Choosing operators to bound an observable: 4 electrons in 4 orbitals of glyoxylic acid with its O1–C2 bond stretched to 2.20 Å

Glyoxylic acid (C₂H₂O₃, SMILES O=CC(=O)O, with its heavy atoms numbered from the left), with its O1–C2 bond stretched from 1.19 to 2.20 Å. We keep 4 electrons in 4 localized RHF/6-31G* orbitals, and freeze the other 34. Filled in the mean field: 1 = σ(O1–C2), 2 = p(O1). Empty: 3 = p(C2), 4 = σ*(O1–C2).

Let a_p and b_p remove an up and a down electron from orbital p, and E_pq = a_p†a_q + b_p†b_q. Then H = Σ h_pq E_pq + ½ Σ (pq|rs) (E_pq E_rs − δ_qr E_ps) is defined by these rounded integrals, with h_pq = h_qp and (pq|rs) = (qp|rs) = (rs|pq). Any others are set to zero. That can drop small repulsion integrals, apart from their mean field, which we add to h. With that and the rounding, this H is only a model of the active space. Energies are in millihartree.
h11 = −1794, h22 = −1904, h33 = −1370, h44 = −1867, h14 = −147, h23 = 31
(11|11) = 612, (11|22) = 327, (11|33) = 520, (11|44) = 392, (22|22) = 778, (22|33) = 235, (22|44) = 674, (33|33) = 610, (33|44) = 288, (44|44) = 727
(12|12) = 6, (13|13) = 65, (14|14) = 84, (23|23) = 7, (24|24) = 36, (34|34) = 9
(11|14) = −91, (11|23) = 15, (22|14) = 125, (22|23) = −53, (33|14) = −104, (33|23) = 26, (44|14) = 115, (44|23) = −39
(12|13) = 8, (12|24) = 12, (12|34) = −4, (13|34) = −22, (14|23) = −20, (24|34) = −3

E₀ is the lowest energy of this finite-basis H for 4 electrons with total spin 0. ⟨H⟩ is linear in the moments γ_pq = ⟨E_pq⟩ and Γ(pq|rs) = ⟨E_pq E_rs⟩ − δ_qr γ_ps, the spin-free one- and two-electron reduced density matrices (RDMs). As H is real, we can take the state to be real, with γ_pq = γ_qp and Γ(pq|rs) = Γ(rs|pq) = Γ(qp|sr). Minimizing ⟨H⟩ over all values of the moments that meet a chosen set of necessary conditions is a semidefinite program, and gives a lower bound (the variational 2-RDM method, or bootstrap).

Our operators are the excitations E_pq, the triplet excitations M_pq = √6 b_p†a_q, the singlet pairs S_pq = b_q a_p + b_p a_q, the triplet pairs T_pq = √6 a_q a_p, the hole pairs S† and T†, and c_p = √2 a_p and c†. The square roots only clear fractions. Averaging a state over all directions of its spin leaves γ and Γ unchanged, so we always do so, for trial states too. Then γ and Γ determine the averages of our operators' products. Normal ordering gives
⟨E_pq†E_rs⟩ = δ_pr γ_qs + Γ(qp|rs)
⟨S_pq†S_rs⟩ = Γ(pr|qs) + Γ(ps|qr)
⟨T_pq†T_rs⟩ = Γ(pr|qs) − Γ(ps|qr)
For holes, add 2δ_pq w_rs + 2δ_rs w_pq − δ_ps w_rq − δ_rq w_ps to each Γ(pq|rs), where w = δ − γ.

The N-representability conditions that we impose are:
- Sum rules, two for the number of electrons and one for the total spin: Σ γ_pp = 4, Σ_r Γ(pq|rr) = 3γ_pq and Σ_r Γ(pr|rq) = 0.
- Box bounds: 0 ≤ γ_pp ≤ 2, 0 ≤ Γ(pp|qq) ≤ 4, and any other γ is within ±1 and Γ within ±2.
- ⟨A†A⟩ ≥ 0 for each single operator A above.
- The square O†O has ⟨O†O⟩ ≥ 0 for every real combination O of the operators in a chosen basis, so that their moment matrix ⟨A†B⟩ is positive semidefinite. It has a block for each type of operator, and the constant 1 counts as type E. Complete blocks give the P (S, T), Q (S†, T†) and G (E, M) conditions.

This H is small enough to diagonalize, so we do that first. To make a trial state, we take the main kets of the exact lowest state, and optimize and round their amplitudes. This trial state, which we don't normalize, gives an upper bound. In its kets, pq creates the singlet pair a_p†b_q† + a_q†b_p†, and pp creates a_p†b_p†.
ψ = 20|11 22⟩ + 20|14 23⟩ + 19|11 23⟩ + 8|13 24⟩ + 5|14 22⟩ − 4|11 44⟩ − 3|23 44⟩ − 2|22 44⟩ + 2|33 44⟩ − |11 33⟩
Its energy is U ≈ −4790.664, and its correlation energy, counted from its first ket, is 81. The orbitals hold 1.46, 1.18, 0.81 and 0.56 electrons, each rounded separately. By the gap we mean U minus the lower bound, and by a gain or loss a rise or fall of the lower bound. We also solve with complete blocks beforehand, and use that bound and E₀ to judge our progress and decide when to stop.

We want to bound X = γ44 in the lowest state with this number and spin. It is the number of electrons in orbital 4, and is 0.56 in ψ. That lowest state has ⟨H⟩ ≤ U, so we add that to the conditions, and find the least and the greatest X that they allow. We start from an empty basis, and add 16 operators by a greedy search for the energy's bound. That gives this basis:
Block E: 1, E11, E14, E22, E23, E33, E41
Block S†: all but S34†

We first find the interval that complete blocks allow, so that we can stop if ours gets nearly as narrow. At each step we look for single operators or groups of up to three that would rule out the solution at either end, and shortlist them by cheap estimates that use ψ. We try each candidate by solving for both ends again, and keep the one that narrows the interval most per operator. Those that we show or work through are picked afterwards: the winner, the best for each end and for the energy, and a sample that favours the better ones. We give each with the lowest eigenvalue that its block would have at each end's solution, and with what it would gain for the energy's own lower bound. The ends are rounded outwards, and their rises and falls follow from the rounded ends. Choices are made before rounding, and ties or very near ties are broken arbitrarily. Gains, losses and computed bounds follow from the rounded gaps, so a very small gain or loss shows as zero. Moments, matrix entries, weights and other diagnostics are each rounded from unrounded values, so they can disagree in the last digits, or show as zero when small. Numbers are computed in floating point unless they are called proved. Proved bounds are also rounded outwards, and the proof rounds U up. By the minimizer we mean the optimal moments, taken near their analytic centre if they aren't unique.

Step 1. Now 0.029 ≤ X ≤ 1.393, and the gap is 96.9. We try 8 candidates, and show 6.
The solution with the greatest X has γ23 = −0.63 (0.43 in ψ; coefficient 62 in ⟨H⟩, counting every term with this moment), Γ(23|33) = −0.66 (−0.02 in ψ; coefficient 52 in ⟨H⟩), γ22 = 0.67, γ33 = 0.44, Γ(23|23) = −0.14, Γ(23|32) = 0.38 and Γ(33|33) = 0.28. For O = E33 + 0.8 E32 + 0.5 E23,
⟨O†O⟩ = [γ33 + Γ(33|33)] + 0.64[γ22 + Γ(23|32)] + 0.25[γ33 + Γ(23|32)] + 1.6[γ23 + Γ(23|33)] + Γ(23|33) + 0.8Γ(23|23) = 0.72 + 0.67 + 0.21 − 2.06 − 0.66 − 0.11 = −1.23, against 3.0 in ψ.
add | eigenvalue at the least X | at the greatest | rise of the least X | fall of the greatest | gain for the energy
E13, E24 | −1.9 | −1.5 | 0.030 | 0.063 | 15.0
E21, E43 | −1.9 | −1.3 | 0.027 | 0.060 | 7.3
E32 | −0.19 | −0.81 | 0.028 | 0.075 | 27.0
S34† | −0.21 | −1.0 | 0.000 | 0.038 | 0.1
T14, T23 | −3.9 | −2.9 | 0.031 | 0.076 | 15.9
T14†, T23† | −3.9 | −2.9 | 0.031 | 0.076 | 15.9
We keep E32, which moves an electron from p(O1) to p(C2).

Step 2. Now 0.057 ≤ X ≤ 1.318, and the gap is 69.9. We try 7 candidates.
The solution with the least X has Γ(13|42) = −2 (0.01 in ψ; coefficient 0 in ⟨H⟩), γ33 = 0.15, γ44 = 0.06, Γ(13|31) = −0.07 and Γ(24|42) = −0.03. For O = E13 + E24,
⟨O†O⟩ = [γ33 + Γ(13|31)] + [γ44 + Γ(24|42)] + 2Γ(13|42) = 0.08 + 0.03 − 4.00 = −3.89, against 0.09 in ψ.
add | at the least | at the greatest | rise | fall | energy
E13, E24 | −1.9 | −1.5 | 0.053 | 0.081 | 15.3
E31, E42 | −0.15 | −1.1 | 0.004 | 0.049 | 8.4
E31, E42, E43 | −0.57 | −1.9 | 0.041 | 0.094 | 23.3
M12, M34 | −2.0 | −1.0 | 0.055 | 0.057 | 14.6
S34† | −0.042 | −1.5 | 0.001 | 0.037 | 6.7
T14, T23 | −3.8 | −2.7 | 0.051 | 0.077 | 12.4
T14†, T23† | −3.8 | −2.7 | 0.051 | 0.077 | 12.4
We keep E13 and E24.

Step 3. Now 0.110 ≤ X ≤ 1.237, and the gap is 54.6. We try 13 candidates, and show 9.
The solution with the least X has γ44 = 0.110 (0.56 in ψ), γ33 = 0.216 (0.81 in ψ), γ22 = 1.82, Γ(13|24) = 0, Γ(13|31) = −0.133, Γ(13|42) = −0.065, Γ(24|24) = −0.176 and Γ(24|42) = −0.059. For O = E24 + 0.7 E13 + 0.1 E42,
⟨O†O⟩ = [γ44 + Γ(24|42)] + 0.49[γ33 + Γ(13|31)] + 0.01[γ22 + Γ(24|42)] + 1.4Γ(13|42) + 0.2Γ(24|24) + 0.14Γ(13|24) = 0.0510 + 0.0407 + 0.0176 − 0.0910 − 0.0352 + 0.0000 = −0.0169, against 0.052 in ψ.
add | at the least | at the greatest | rise | fall | energy
E12 | −0.0087 | −0.14 | 0.000 | 0.010 | 1.6
E21 | −0.0086 | −0.013 | 0.000 | 0.001 | 0.2
E31 | −0.0065 | −0.026 | 0.000 | 0.000 | 0.0
E34 | −0.43 | −0.58 | 0.053 | 0.088 | 16.3
E42 | −0.011 | −0.0044 | 0.000 | 0.000 | 0.0
E43 | −0.35 | −0.81 | 0.003 | 0.101 | 11.5
M13, M34 | −1.0 | −0.18 | 0.038 | 0.010 | 6.8
M23, M32, M44 | −0.19 | −3.2 | 0.005 | 0.029 | 5.8
S34† | −0.12 | −1.5 | 0.000 | 0.057 | 6.8
We keep E34, which moves an electron from σ*(O1–C2) to p(C2).

Step 4. Now 0.163 ≤ X ≤ 1.149, and the gap is 38.3. We try 14 candidates, and show 9.
The solution with the greatest X has Γ(13|34) = 0.91 (0.01 in ψ; coefficient −44 in ⟨H⟩), γ33 = 0.37 (0.81 in ψ), Γ(13|43) = 0.31 (0.00 in ψ; coefficient −44 in ⟨H⟩), γ11 = 1.49, γ14 = 0.08, γ44 = 1.15, Γ(13|13) = −0.32, Γ(13|31) = −0.28 and Γ(34|43) = −0.03. For O = E13 − 0.7 E34 + 0.6 E31,
⟨O†O⟩ = [γ33 + Γ(13|31)] + 0.49[γ44 + Γ(34|43)] + 0.36[γ11 + Γ(13|31)] − 1.4Γ(13|43) + 1.2Γ(13|13) − 0.84[γ14 + Γ(13|34)] = 0.09 + 0.55 + 0.44 − 0.43 − 0.38 − 0.83 = −0.56, against 0.17 in ψ.
add | at the least | at the greatest | rise | fall | energy
E12, E31, E43 | −0.15 | −1.2 | 0.022 | 0.190 | 11.4
E21 | −0.0039 | −0.12 | 0.000 | 0.007 | 0.2
E21, E31 | −0.14 | −0.63 | 0.024 | 0.099 | 10.9
E31 | −0.091 | −0.34 | 0.014 | 0.055 | 6.3
E42 | −0.0020 | −0.00024 | 0.000 | 0.000 | 0.0
E43 | −0.11 | −0.80 | 0.001 | 0.095 | 3.3
M13, M43 | 0.22 | −1.0 | 0.000 | 0.048 | 0.0
S13, S24 | −0.0022 | −0.10 | 0.000 | 0.023 | 0.0
S34† | −0.15 | −0.93 | 0.002 | 0.028 | 1.1
We keep E43, which moves an electron from p(C2) to σ*(O1–C2).

Step 5. Now 0.164 ≤ X ≤ 1.054, and the gap is 35.0. We try 12 candidates, and show 5.
The solution with the least X has γ33 = 0.26 (0.81 in ψ), γ44 = 0.16 (0.56 in ψ), Γ(34|43) = −0.09 (0.13 in ψ; coefficient 9 in ⟨H⟩), γ11 = 1.84, γ14 = 0.26, Γ(13|13) = −0.30, Γ(13|31) = −0.19, Γ(13|34) = −0.01 and Γ(13|43) = 0.068. For O = E13 − 0.9 E34 + 0.3 E31,
⟨O†O⟩ = [γ33 + Γ(13|31)] + 0.81[γ44 + Γ(34|43)] + 0.09[γ11 + Γ(13|31)] − 1.8Γ(13|43) + 0.6Γ(13|13) − 0.54[γ14 + Γ(13|34)] = 0.070 + 0.057 + 0.149 − 0.122 − 0.180 − 0.135 = −0.161, against 0.37 in ψ.
add | at the least | at the greatest | rise | fall | energy
E12, E42 | −0.16 | −0.83 | 0.011 | 0.065 | 2.8
E31 | −0.087 | −0.17 | 0.013 | 0.039 | 5.5
M11, M44 | −0.089 | 0.88 | 0.008 | 0.000 | 0.0
S13, S34 | 0.0066 | −0.14 | 0.000 | 0.028 | 1.5
T13†, T24†, T34† | −0.16 | −0.68 | 0.010 | 0.040 | 2.1
We keep E31, which moves an electron from σ(O1–C2) to p(C2).

Step 6. Now 0.177 ≤ X ≤ 1.015, and the gap is 29.47. We try 12 candidates, and show 8.
The solution with the greatest X has Γ(12|34) = 0.62 (−0.01 in ψ; coefficient −8 in ⟨H⟩), Γ(12|31) = −0.67 (−0.41 in ψ; coefficient 16 in ⟨H⟩), γ33 = 0.58 (0.81 in ψ), γ22 = 0.98, γ23 = 0.27, Γ(12|21) = −0.31, Γ(13|31) = −0.49, Γ(13|34) = 0.13 and Γ(34|43) = 0.02. For O = E13 + 0.8 E12 − 0.7 E43,
⟨O†O⟩ = [γ33 + Γ(13|31)] + 0.64[γ22 + Γ(12|21)] + 0.49[γ33 + Γ(34|43)] + 1.6[γ23 + Γ(12|31)] − 1.4Γ(13|34) − 1.12Γ(12|34) = 0.09 + 0.43 + 0.29 − 0.64 − 0.18 − 0.69 = −0.70, against 0.95 in ψ.
add | at the least | at the greatest | rise | fall | energy
E12 | −0.15 | −0.40 | 0.008 | 0.056 | 2.56
E21 | −0.19 | −0.29 | 0.017 | 0.046 | 5.19
E42 | −0.14 | −0.65 | 0.004 | 0.022 | 1.19
M14, M32 | −0.20 | −0.91 | 0.002 | 0.008 | 1.33
M22, M33 | −0.089 | 0.68 | 0.011 | 0.000 | 0.00
M23, M41 | −0.31 | −1.0 | 0.009 | 0.010 | 2.02
S12, S24, S34 | −0.36 | −1.0 | 0.009 | 0.036 | 2.57
S34† | −0.40 | −1.0 | 0.008 | 0.050 | 3.39
We keep E12, which moves an electron from p(O1) to σ(O1–C2).

Step 7. Now 0.185 ≤ X ≤ 0.959, and the gap is 26.91. We try 9 candidates.
The solution with the greatest X has Γ(12|34) = 0.66 (−0.01 in ψ; coefficient −8 in ⟨H⟩), Γ(24|43) = 0.46 (−0.02 in ψ; coefficient −6 in ⟨H⟩), γ22 = 0.97 (1.18 in ψ), γ23 = 0.35, γ33 = 0.65, Γ(12|21) = −0.28, Γ(12|24) = −0.53, Γ(24|42) = −0.41 and Γ(34|43) = 0.02. For O = E42 − E43 + 0.9 E12,
⟨O†O⟩ = [γ22 + Γ(24|42)] + [γ33 + Γ(34|43)] + 0.81[γ22 + Γ(12|21)] − 2[γ23 + Γ(24|43)] + 1.8Γ(12|24) − 1.8Γ(12|34) = 0.56 + 0.67 + 0.56 − 1.62 − 0.95 − 1.19 = −1.97, against 0.44 in ψ.
add | at the least | at the greatest | rise | fall | energy
E21 | −0.14 | −0.23 | 0.011 | 0.025 | 3.78
E42 | −0.18 | −0.90 | 0.014 | 0.086 | 3.38
M14, M23, M32 | −0.045 | −1.1 | 0.003 | 0.024 | 0.89
M22, M33 | −0.082 | 0.50 | 0.009 | 0.000 | 0.00
M23, M41 | −0.20 | −0.71 | 0.003 | 0.005 | 0.81
S12, S24, S34 | −0.24 | −1.0 | 0.003 | 0.029 | 1.00
S34† | −0.27 | −0.86 | 0.003 | 0.033 | 1.31
T12, T13, T24 | −0.17 | −0.51 | 0.012 | 0.042 | 1.94
T13†, T24†, T34† | −0.17 | −0.51 | 0.012 | 0.042 | 1.94
We keep E42, which moves an electron from p(O1) to σ*(O1–C2).

Step 8. Now 0.199 ≤ X ≤ 0.873, and the gap is 23.53. We try 10 candidates, and show 8.
The solution with the least X has Γ(12|21) = −1.56 (−0.50 in ψ; coefficient 6 in ⟨H⟩) and γ11 = 1.80 (1.46 in ψ). For A = S12†, B = S13† and C = S34†,
⟨A†A⟩ = 2 − γ11 − γ22 + Γ(11|22) + Γ(12|21) = 0.15
⟨A†B⟩ = −γ23 + Γ(11|23) + Γ(12|31) = 0.03, ⟨B†B⟩ = 2 − γ11 − γ33 + Γ(11|33) + Γ(13|31) = 0.01
⟨A†C⟩ = Γ(13|24) + Γ(14|23) = 0.66, ⟨B†C⟩ = −γ14 + Γ(13|34) + Γ(14|33) = −0.19, ⟨C†C⟩ = 2 − γ33 − γ44 + Γ(33|44) + Γ(34|43) = 1.67
So O = A − 0.7B − 0.4C has ⟨O†O⟩ = −0.25, against 0.61 in ψ.
add | at the least | at the greatest | rise | fall | energy
E21 | −0.020 | −0.040 | 0.001 | 0.007 | 1.14
M11, M23, M41 | −0.16 | −0.58 | 0.021 | 0.007 | 5.40
M11, M44 | −0.051 | 0.23 | 0.006 | 0.000 | 0.00
M22, M33 | −0.051 | 0.22 | 0.006 | 0.000 | 0.00
M23, M41 | −0.072 | −0.33 | 0.005 | 0.001 | 1.70
S11, S33 | −0.041 | −0.052 | 0.005 | 0.009 | 0.88
S13, S34 | 0.034 | −0.12 | 0.000 | 0.008 | 0.10
S34† | −0.19 | −0.13 | 0.020 | 0.002 | 1.79
We keep S34†, which puts a singlet pair into p(C2) and σ*(O1–C2).

Step 9. Now 0.219 ≤ X ≤ 0.871, and the gap is 21.74. We try 8 candidates, and show 7.
The solution with the least X has Γ(11|44) = 0.13 (0.55 in ψ), Γ(22|33) = 0.34 (0.80 in ψ), Γ(12|43) = 0.10, Γ(13|42) = −0.02, Γ(14|41) = 0.10 and Γ(23|32) = 0.30. For O = T14 − 0.9 T23,
⟨O†O⟩ = [Γ(11|44) − Γ(14|41)] + 0.81[Γ(22|33) − Γ(23|32)] − 1.8[Γ(12|43) − Γ(13|42)] = 0.030 + 0.032 − 0.216 = −0.154, against 0.18 in ψ.
add | at the least | at the greatest | rise | fall | energy
E21 | −0.034 | −0.045 | 0.007 | 0.006 | 1.06
M11, M23, M41 | −0.072 | −0.43 | 0.008 | 0.006 | 4.08
M23, M41, M44 | −0.13 | −0.60 | 0.010 | 0.003 | 3.49
S11, S33 | −0.080 | −0.045 | 0.010 | 0.008 | 0.43
S13, S34 | 0.026 | −0.10 | 0.000 | 0.006 | 0.74
S33, S44 | −0.14 | −0.021 | 0.003 | 0.001 | 0.48
T14, T23 | −0.086 | −0.093 | 0.002 | 0.005 | 1.26
We keep E21, which moves an electron from σ(O1–C2) to p(O1).

Step 10. Now 0.226 ≤ X ≤ 0.865, and the gap is 20.68. We try 17 candidates, and show 8.
The solution with the least X has Γ(13|13) = −0.29 (−0.01 in ψ; coefficient 65 in ⟨H⟩), Γ(11|11) = 1.66 and Γ(33|33) = 0. For O = S33 + 0.2 S11,
⟨O†O⟩ = 2Γ(33|33) + 0.08Γ(11|11) + 0.8Γ(13|13) = 0.000 + 0.133 − 0.232 = −0.099, against 0.078 in ψ.
add | at the least | at the greatest | rise | fall | energy
M11, M23, M41 | −0.064 | −0.20 | 0.009 | 0.002 | 3.75
M12, M24, M43 | 0.15 | −0.27 | 0.000 | 0.003 | 0.00
M23, M41, M44 | −0.11 | −0.12 | 0.008 | 0.000 | 2.62
S11, S33 | −0.10 | −0.038 | 0.021 | 0.007 | 0.54
S22, S23 | 0.29 | −0.059 | 0.000 | 0.001 | 0.00
S33, S44 | −0.11 | −0.0012 | 0.004 | 0.000 | 0.14
T14, T23 | −0.091 | −0.20 | 0.006 | 0.014 | 1.73
T14†, T23† | −0.091 | −0.20 | 0.006 | 0.014 | 1.73
We keep S11 and S33.

Step 11. Now 0.247 ≤ X ≤ 0.858, and the gap is 20.14. We try 11 candidates, and show 8.
The solution with the least X has Γ(34|34) = 0.051 (0.00 in ψ; coefficient 9 in ⟨H⟩), Γ(11|44) = 0.18, Γ(13|43) = −0.010, Γ(14|41) = 0.16, Γ(14|44) = −0.067, Γ(33|33) = 0.022 and Γ(44|44) = 0.080. For O = S33 − 0.7 S44 − 0.2 S14,
⟨O†O⟩ = 2Γ(33|33) + 0.98Γ(44|44) + 0.04[Γ(11|44) + Γ(14|41)] − 2.8Γ(34|34) − 0.8Γ(13|43) + 0.56Γ(14|44) = 0.044 + 0.078 + 0.014 − 0.143 + 0.008 − 0.038 = −0.037, against 0.020 in ψ.
add | at the least | at the greatest | rise | fall | energy
M23, M41, M44 | −0.053 | 0.12 | 0.002 | 0.000 | 2.49
S14 | −0.021 | −0.079 | 0.004 | 0.010 | 0.21
S14, S23 | −0.026 | −0.20 | 0.005 | 0.015 | 1.40
S14, S44 | −0.038 | −0.10 | 0.004 | 0.010 | 0.28
S22, S23 | −0.0048 | −0.27 | 0.001 | 0.009 | 1.01
S23 | −0.0030 | −0.10 | 0.001 | 0.007 | 1.00
S44 | −0.018 | −0.028 | 0.000 | 0.002 | 0.01
T14†, T23† | −0.088 | −0.17 | 0.003 | 0.012 | 1.38
We keep S14, which takes a singlet pair from σ(O1–C2) and σ*(O1–C2).

Step 12. Now 0.251 ≤ X ≤ 0.848, and the gap is 19.93. We try 9 candidates.
The solution with the greatest X has Γ(23|33) = −0.129 (−0.02 in ψ; coefficient 52 in ⟨H⟩), Γ(22|33) = 0.59, Γ(23|32) = 0.59 and Γ(33|33) = 0.011. For O = S33 + 0.2 S23,
⟨O†O⟩ = 2Γ(33|33) + 0.04[Γ(22|33) + Γ(23|32)] + 0.8Γ(23|33) = 0.022 + 0.047 − 0.103 = −0.034, against 0.050 in ψ.
add | at the least | at the greatest | rise | fall | energy
M23, M41, M44 | −0.059 | −0.18 | 0.002 | 0.001 | 3.24
S12, S24 | −0.010 | 0 | 0.001 | 0.000 | 0.00
S22 | −0.0053 | −0.044 | 0.001 | 0.001 | 0.71
S22, S23, S44 | −0.011 | −0.24 | 0.001 | 0.019 | 1.21
S22, S44 | −0.0070 | −0.15 | 0.001 | 0.004 | 0.72
S23 | −0.0052 | −0.069 | 0.001 | 0.005 | 1.19
S44 | −0.0064 | −0.00029 | 0.000 | 0.000 | 0.07
T14, T23 | −0.070 | −0.18 | 0.003 | 0.012 | 1.41
T14†, T23† | −0.070 | −0.18 | 0.003 | 0.012 | 1.41
We keep T14 and T23.

Step 13. Now 0.254 ≤ X ≤ 0.836, and the gap is 18.52. We try 10 candidates, and show 7.
The solution with the greatest X has Γ(11|33) = 0.86 (1.10 in ψ), Γ(13|34) = 0.11 (0.01 in ψ; coefficient −44 in ⟨H⟩), Γ(13|31) = −0.67, Γ(14|33) = 0.41, Γ(33|44) = 0.62 and Γ(34|43) = 0.07. For O = S13 − 0.6 S34,
⟨O†O⟩ = [Γ(11|33) + Γ(13|31)] + 0.36[Γ(33|44) + Γ(34|43)] − 1.2[Γ(13|34) + Γ(14|33)] = 0.190 + 0.248 − 0.624 = −0.186, against 0.034 in ψ.
add | at the least | at the greatest | rise | fall | energy
M11, M23, M41 | −0.042 | −0.17 | 0.003 | 0.003 | 3.70
S13, S34 | −0.011 | −0.14 | 0.001 | 0.022 | 1.21
S22 | −0.0039 | −0.028 | 0.001 | 0.001 | 0.53
S22, S44 | −0.10 | −0.11 | 0.003 | 0.002 | 0.72
S23 | −0.0047 | −0.060 | 0.001 | 0.005 | 0.86
T12, T13, T24 | −0.031 | 0 | 0.000 | 0.000 | 0.00
T13†, T24†, T34† | −0.031 | 0.16 | 0.000 | 0.000 | 0.00
We keep S13 and S34.

Step 14. Now 0.255 ≤ X ≤ 0.814, and the gap is 17.31. We try 13 candidates, and show 9.
The solution with the greatest X has Γ(23|33) = −0.22 (−0.02 in ψ; coefficient 52 in ⟨H⟩), Γ(22|33) = 0.57, Γ(23|32) = 0.56 and Γ(33|33) = 0.01. For O = S33 + 0.3 S23,
⟨O†O⟩ = 2Γ(33|33) + 0.09[Γ(22|33) + Γ(23|32)] + 1.2Γ(23|33) = 0.020 + 0.102 − 0.264 = −0.142, against 0.11 in ψ.
add | at the least | at the greatest | rise | fall | energy
M11, M23, M41 | −0.031 | −0.15 | 0.002 | 0.002 | 2.51
M23, M41, M44 | −0.044 | 0.21 | 0.002 | 0.000 | 1.70
S12 | −0.0063 | −0.023 | 0.000 | 0.003 | 0.06
S22 | −0.0048 | −0.016 | 0.001 | 0.001 | 0.75
S22, S23, S44 | −0.11 | −0.34 | 0.005 | 0.034 | 1.56
S22, S44 | −0.11 | −0.21 | 0.003 | 0.007 | 1.22
S23 | −0.0058 | −0.16 | 0.001 | 0.020 | 1.11
S44 | −0.077 | −0.058 | 0.001 | 0.002 | 0.22
T12, T13, T24 | −0.035 | 0 | 0.000 | 0.000 | 0.00
We keep S23, which takes a singlet pair from p(O1) and p(C2).

Step 15. Now 0.256 ≤ X ≤ 0.794, and the gap is 16.20. We try 11 candidates, and show 6.
The solution with the greatest X has Γ(24|24) = −0.21 (−0.07 in ψ; coefficient 36 in ⟨H⟩), Γ(22|22) = 0.26 (0.37 in ψ), Γ(22|23) = 0.43, Γ(22|33) = 0.67, Γ(23|32) = 0.64, Γ(24|34) = −0.03 and Γ(44|44) = 0.16. For O = S22 + 0.7 S44 − 0.5 S23,
⟨O†O⟩ = 2Γ(22|22) + 0.98Γ(44|44) + 0.25[Γ(22|33) + Γ(23|32)] + 2.8Γ(24|24) − 2Γ(22|23) − 1.4Γ(24|34) = 0.52 + 0.16 + 0.33 − 0.59 − 0.86 + 0.04 = −0.40, against 0.15 in ψ.
add | at the least | at the greatest | rise | fall | energy
M11, M23, M41 | −0.028 | −0.29 | 0.002 | 0.005 | 2.75
M12, M42, M43 | −0.023 | 0.023 | 0.000 | 0.000 | 0.00
M23, M41, M44 | −0.052 | −0.22 | 0.003 | 0.003 | 2.45
S22 | −0.00065 | −0.061 | 0.000 | 0.003 | 0.01
S22, S44 | −0.12 | −0.26 | 0.004 | 0.014 | 0.45
S44 | −0.091 | −0.024 | 0.002 | 0.000 | 0.35
We keep S22 and S44.

We have added 20 operators. We stop here, because little is left to gain in this way. A greedy search for the energy's bound, in which we allow larger groups, would have added E12, E13, E21, E24, E31, E32, E34, E42, E43, M11, M22, M23, M33, M41, S11, S14, S23, S33 and S34† instead. It takes one more step, which we undo because it gains less per operator than this search's threshold for a last step, about 1.3% of the gap. For X the threshold was 0.4% of the interval's width, so the comparison isn't on equal terms.
basis | least X | greatest X | energy's gap
chosen for X | 0.26 | 0.78 | 15.75
chosen for the energy | 0.25 | 0.83 | 12.35
complete | 0.27 | 0.76 | 10.26

For a proof, we bound H + fX from below with our basis, where 1/|f| is about the multiplier of the energy condition at each end. The certificates, rounded to rational numbers and verified in exact arithmetic, prove that in every state with this number and spin:
⟨H⟩ + 110X ≥ −4762.1, so ⟨H⟩ ≤ −4790.6 gives X ≥ 0.25.
⟨H⟩ − 120X ≥ −4884.4, so ⟨H⟩ ≤ −4790.6 gives X ≤ 0.79.
So we have proved 0.25 ≤ X ≤ 0.79 in the lowest state of this H with this number and spin. The exact state from our earlier diagonalization has X ≈ 0.55.